An expectation value from energy bounds for a quartic potential on the line

(a) A particle on the line has H = −d²/dx² + V with V = x⁴/4 + |x|³ − x²/2 (ħ²/2m = 1). E₀ is its lowest energy among odd states. Enclose ⟨x²⟩₀, the average in the eigenstate of energy E₀.
(b) As in (a), with V = x⁴/2 + |x|³ − x²/2.
(c) As in (a), with V = 9x⁴ + |x|³ − x²/2.

Bounds are rounded outwards (lower ones down, upper ones up). Gaps and percentages come from the rounded numbers as printed.

(a) Writing ψ = xf(|x|) makes f a radial function in 3 dimensions, with ∇²f = f″ + 2f′/x and weight x². Below, x stands for |x|.

If H + λO ≥ e, then E₀ + λ⟨O⟩₀ ≥ e. With an upper bound on E₀, each sign of λ bounds ⟨O⟩₀ from one side. Here O = x². The state f = e^(−a²x²/2) has ⟨xⁿ⁺²⟩/⟨xⁿ⟩ = (n + 3)/(2a²) and ⟨x⟩ = 2/(√π·a), and kinetic energy 3a²/2. So ⟨H⟩ = 3a²/2 + 15/(16a⁴) + 4/(√π·a³) − 3/(4a²), which has a minimum near a = 1.22, and a = 5/4 gives E₀ ≤ 75/32 + 48/125 + 256/(125√π) − 12/25 < 3.404. That decimal is used below.

For real W(x), integrating ‖f′ + Wf‖² by parts gives H = A†A + U, with A = d/dx + W and U = V + div W − W², where div W = W′ + 2W/x (it is enough to treat f that vanish near x = 0). As A†A ≥ 0, H ≥ inf U, and a number lies under U if the difference can be written with no negative term.

With λ = 3/2, V becomes x⁴/4 + x³ + x². For W = 11x²/50 + 39x/25,
  div W = 22x/25 + 117/25 and W² = 121x⁴/2500 + 429x³/625 + 1521x²/625
  U = 126x⁴/625 + 196x³/625 − 896x²/625 + 22x/25 + 117/25
  U − 231/50 = x(x − 9/8)²(126x/625 + 959/1250) + (749/20000)(x − 5/4)² + 211x/80000 + 19/12800 ≥ 0
so H + (3/2)O ≥ 231/50 = 4.62. Hence ⟨O⟩₀ ≥ (231/50 − 3.404)/(3/2) = 304/375 > 0.810.

With λ = −1/2, V becomes x⁴/4 + x³ − x². For W = 3x²/10 + 9x/10,
  div W = 6x/5 + 27/10 and W² = 9x⁴/100 + 27x³/50 + 81x²/100
  U = 4x⁴/25 + 23x³/50 − 181x²/100 + 6x/5 + 27/10
  U − 79/30 = x(x − 5/4)²(4x/25 + 43/50) + (9/100)(x − 115/144)² + 427/46080 ≥ 0
so H − (1/2)O ≥ 79/30 > 2.633. Hence ⟨O⟩₀ ≤ (79/30 − 3.404)/(−1/2) = 578/375 < 1.542.

So 0.810 ≤ ⟨x²⟩₀ ≤ 1.542, a gap of 94% of the observable's standard deviation (0.780). Numerically (uncertified) ⟨x²⟩₀ ≈ 1.0311. On the same scale the lower bound misses it by 28%, and the upper by 66%.

(b) The state f = e^(−a²x²/2) has ⟨xⁿ⁺²⟩/⟨xⁿ⟩ = (n + 3)/(2a²) and ⟨x⟩ = 2/(√π·a), and kinetic energy 3a²/2. So ⟨H⟩ = 3a²/2 + 15/(8a⁴) + 4/(√π·a³) − 3/(4a²), which has a minimum near a = 1.29, and a = 4/3 gives E₀ ≤ 8/3 + 1215/2048 + 27/(16√π) − 27/64 < 3.791. That decimal is used below.

With λ = 1, V becomes x⁴/2 + x³ + x²/2. For W = x²/4 + 3x/2,
  div W = x + 9/2 and W² = x⁴/16 + 3x³/4 + 9x²/4
  U = 7x⁴/16 + x³/4 − 7x²/4 + x + 9/2
  U − 71/16 = 7x⁴/16 + x³/4 − 7x²/4 + x + 1/16 = (x − 1)²(7x²/16 + 9x/8 + 1/16) ≥ 0
so H + O ≥ 71/16 > 4.437. Hence ⟨O⟩₀ ≥ (71/16 − 3.791) = 1293/2000 > 0.646.

With λ = −1, V becomes x⁴/2 + x³ − 3x²/2. For W = 17x²/25 + 21x/50 + 3/20,
  div W = 68x/25 + 63/50 + 3/(10x) and W² = 289x⁴/625 + 357x³/625 + 951x²/2500 + 63x/500 + 9/400
  U = 47x⁴/1250 + 268x³/625 − 4701x²/2500 + 1297x/500 + 99/80 + 3/(10x)
  x(U − 6933/2560) = 47x⁵/1250 + 268x⁴/625 − 4701x³/2500 + 1297x²/500 − 753x/512 + 3/10 = (x − 5/4)²[(x − 1/2)²(47x/1250 + 194/625) + (1/4)(x − 2/3)² + 17x/60000 + 37/11250] + 19x³/10000 ≥ 0
so H − O ≥ 6933/2560 > 2.708. Hence ⟨O⟩₀ ≤ (6933/2560 − 3.791)/(−1) = 69299/64000 < 1.083.

So 0.646 ≤ ⟨x²⟩₀ ≤ 1.083, a gap of 63% of the observable's standard deviation (0.695). Numerically (uncertified) ⟨x²⟩₀ ≈ 0.9227. On the same scale the lower bound misses it by 40%, and the upper by 23%.

(c) The state f = e^(−a²x²/2) has ⟨xⁿ⁺²⟩/⟨xⁿ⟩ = (n + 3)/(2a²) and ⟨x⟩ = 2/(√π·a), and kinetic energy 3a²/2. So ⟨H⟩ = 3a²/2 + 135/(4a⁴) + 4/(√π·a³) − 3/(4a²), which has a minimum near a = 1.90, and a = 15/8 gives E₀ ≤ 675/128 + 1024/375 + 2048/(3375√π) − 16/75 < 8.14. That decimal is used below.

With λ = 9, V becomes 9x⁴ + x³ + 17x²/2. For W = 3x²/4 + 15x/4,
  div W = 3x + 45/4 and W² = 9x⁴/16 + 45x³/8 + 225x²/16
  U = 135x⁴/16 − 37x³/8 − 89x²/16 + 3x + 45/4
  U − 177/16 = 135x⁴/16 − 37x³/8 − 89x²/16 + 3x + 3/16 = (x − 7/10)²(135x²/16 + 115x/16 + 955/2752) + (4/215)(x − 31/32)² ≥ 0
so H + 9O ≥ 177/16 > 11.062. Hence ⟨O⟩₀ ≥ (177/16 − 8.14)/9 = 1169/3600 > 0.324.

With λ = −4, V becomes 9x⁴ + x³ − 9x²/2. For W = 5x²/2 + 2x/3 + 7/24,
  div W = 10x + 2 + 7/(12x) and W² = 25x⁴/4 + 10x³/3 + 137x²/72 + 7x/18 + 49/576
  U = 11x⁴/4 − 7x³/3 − 461x²/72 + 173x/18 + 1103/576 + 7/(12x)
  x(U − 73/12) = 11x⁵/4 − 7x⁴/3 − 461x³/72 + 173x²/18 − 2401x/576 + 7/12 = (x − 1/3)²[(11/4)x(x − 1)² + 5(x − 47/48)² + 13/14208] + (1681/9472)(x − 197/369)² ≥ 0
so H − 4O ≥ 73/12 > 6.083. Hence ⟨O⟩₀ ≤ (73/12 − 8.14)/(−4) = 617/1200 < 0.515.

So 0.324 ≤ ⟨x²⟩₀ ≤ 0.515, a gap of 60% of the observable's standard deviation (0.318). Numerically (uncertified) ⟨x²⟩₀ ≈ 0.4256. On the same scale the lower bound misses it by 32%, and the upper by 28%.